Is there a gap in a qutrit chain with the moves 110 ↔ 202 and 210 ↔ 220?

Each site of an infinite chain has the states |0⟩, |1⟩, |2⟩, and H = Σhᵢ, where hᵢ acts on 3 consecutive sites as P₁ + P₂, with orthogonal projectors on
P₁: 2|110⟩ − |202⟩
P₂: 2|210⟩ + |220⟩
Bound Δ, the infimum of the positive spectrum over all finite defects and domain walls between zero-energy states.

All bounds are rounded outwards (lower ones down, upper ones up). The percentage width comes from the printed bounds.

The moves conserve the count N(1) + N(2). Up to period 3, the repeating patterns on which no term acts are 0, 1, 2, 01, 12, 001, 002, 012, 112 and 122.

Upper bounds. H maps a finite defect in such patterns only to other shapes and positions of it, and any positive level among these is at least Δ. A search of thousands of defects for low levels gave these examples:
- …222 0 222…, …222 10 222… and …222 110 222… form a closed class, which stays in place. On it 5H = [[2,2,−2], [2,4,0], [−2,0,4]]. Here there is 1 zero mode, and the next level is 4/5.
- …111 01 000…, …111 2021 000…, …111 2022 000… and …111 02 000… form a closed class, which stays in place. On it 5H = [[4,−2,0,0], [−2,5,2,0], [0,2,2,−2], [0,0,−2,4]]. Here there is 1 zero mode, and the next level is (5 − √5)/5 ≤ 0.5528.
- …111 011 000…, …111 0202 000…, …111 20211 000…, …111 202202 000…, …111 202102 000… and …111 0102 000… form a closed class, which stays in place. On it 5H = [[8,−2,−2,0,0,0], [−2,5,0,−2,0,0], [−2,0,5,−2,0,0], [0,−2,−2,3,2,0], [0,0,0,2,5,−2], [0,0,0,0,−2,4]]. Here there is 1 zero mode, and the next level is at most 0.5213, a root of 125x³ − 500x² + 595x − 192.

On 4 sites, h₁+h₂ splits the strings on which it acts into connected classes:
0110 0202 (and 9 more with this spectrum): [[4,−2], [−2,1]]/5, eigenvalues 0, 1
2102 2110 2202: [[4,0,2], [0,4,−2], [2,−2,2]]/5, eigenvalues 0, 4/5, 6/5

On 5 sites, h₁+h₂+h₃ has these classes:
00110 00202 (and 36 more with this spectrum): [[4,−2], [−2,1]]/5, eigenvalues 0, 1
02102 02110 02202 (and 6 more with this spectrum): [[4,0,2], [0,4,−2], [2,−2,2]]/5, eigenvalues 0, 4/5, 6/5
11010 11020 20210 20220: [[4,0,−2,0], [0,4,0,−2], [−2,0,5,2], [0,−2,2,2]]/5, characteristic polynomial x(x − 1)(5x² − 10x + 4), eigenvalues 0, (5 − √5)/5, 1, (5 + √5)/5

A short certificate, checked exactly, is M = 0.44{h₁,h₂} + 0.56{h₂,h₃} + {h₁,h₃} + ΣᵢΣ_P aᵢ(P) Pᵢ ≥ 0, where h = ΣP:
projector | a₁, a₂, a₃ | 1 − Σa
P₁ | 0.45, 0.1, 0.11 | 0.34
P₂ | 0.09, 0.12, 0.45 | 0.34
The anticommutators have total weight 1 at each distance up to 2, as in H², and farther terms commute and have products ≥ 0. So the translates of M add up to at most H² − 0.34H, and Δ ≥ 0.34. On each class of connected states on which a term acts, M is
00110 00202 (and 4 more with this spectrum): [[44,−22], [−22,11]]/500, eigenvalues 0, 11/100
00210 00220 (and 13 more with this spectrum): [[36,18], [18,9]]/100, eigenvalues 0, 9/20
01100 02020 (and 5 more with this spectrum): [[4,−2], [−2,1]]/50, eigenvalues 0, 1/10
02100 02200 (and 5 more with this spectrum): [[12,6], [6,3]]/125, eigenvalues 0, 3/25
02102 02110 02202 (and 2 more with this spectrum): [[240,−224,232], [−224,220,−222], [232,−222,227]]/2500, eigenvalues 0, 0.00231, 0.272
11002 20110 20202: [[90,40,−65], [40,22,−31], [−65,−31,48]]/250, characteristic polynomial x(6250x² − 4000x + 57), eigenvalues 0, 0.0146, 0.625
11010 11020 20210 20220: [[36,0,−50,−16], [0,36,−16,−26], [−50,−16,77,34], [−16,−26,34,26]]/100, characteristic polynomial x(20x − 9)(500x² − 650x + 1), eigenvalues 0, (65 − 29√5)/100, 9/20, (65 + 29√5)/100
21000 22000 (and 5 more with this spectrum): [[36,18], [18,9]]/500, eigenvalues 0, 9/100
21020 21100 22020 (and 2 more with this spectrum): [[180,−176,178], [−176,200,−188], [178,−188,183]]/2500, eigenvalues 0, 0.00549, 0.220

Lower bounds. Let εₘ be the least nonzero level of m consecutive terms with open ends. Terms more than 2 apart commute, so their products are ≥ 0, and ‖h‖ ≤ 1. Squaring the block and adding its translates, as Knabe did, then gives Δ ≥ (mεₘ − 2²)/(m − 2), which no length below makes positive. More flexibly, a semidefinite program makes Σᵢⱼhᵢhⱼ/(m − |i − j|) − γΣhᵢ/m + Y⊗1 − 1⊗Y ≥ 0 on the block, where Y acts on the excited states of m − 1 terms, within each class of strings that they connect. Over all translates Y cancels and only distant products are missing, so H² ≥ γH and Δ ≥ γ.
m | largest matrix | εₘ ≥ | in the class of | unknowns in Y | γ | seconds
3 | 4 | 0.5527 | 11010 | 13 | 0.352 | 0.1
4 | 6 | 0.5212 | 110102 | 64 | 0.443 | 0.6
5 | 9 | 0.5212 | 0110102 | 281 | 0.5136 | 3
6 | 12 | 0.5212 | 00110102 | 1147 | 0.5173 | 11

What mattered at m = 6. Each version of that inequality is limited by a worst block state (uncertified), whose products at distance 0, 1, … add up to about the best γ, in units of its energy. With Y = 0 it has 17, 15, 32, 19, 16, 1% of its energy on successive terms (averaged over degenerate states), whereas Y forces equal shares.
version | % of its energy in the leading parts of h | products by distance | γ
Y = 0 | P₂: 50, P₁: 50 | 1.000, −0.071, −0.630, 0.004, ≈0, ≈0 | 0.303
no products beyond distance 2 | P₁: 53, P₂: 47 | 1.000, −0.116, −0.429 | 0.455
full | P₂: 50, P₁: 50 | 1.000, −0.076, −0.408, 0.002, ≈0, ≈0 | 0.5173

So 0.5173 ≤ Δ ≤ 0.5213, a width of 0.77% of the upper bound.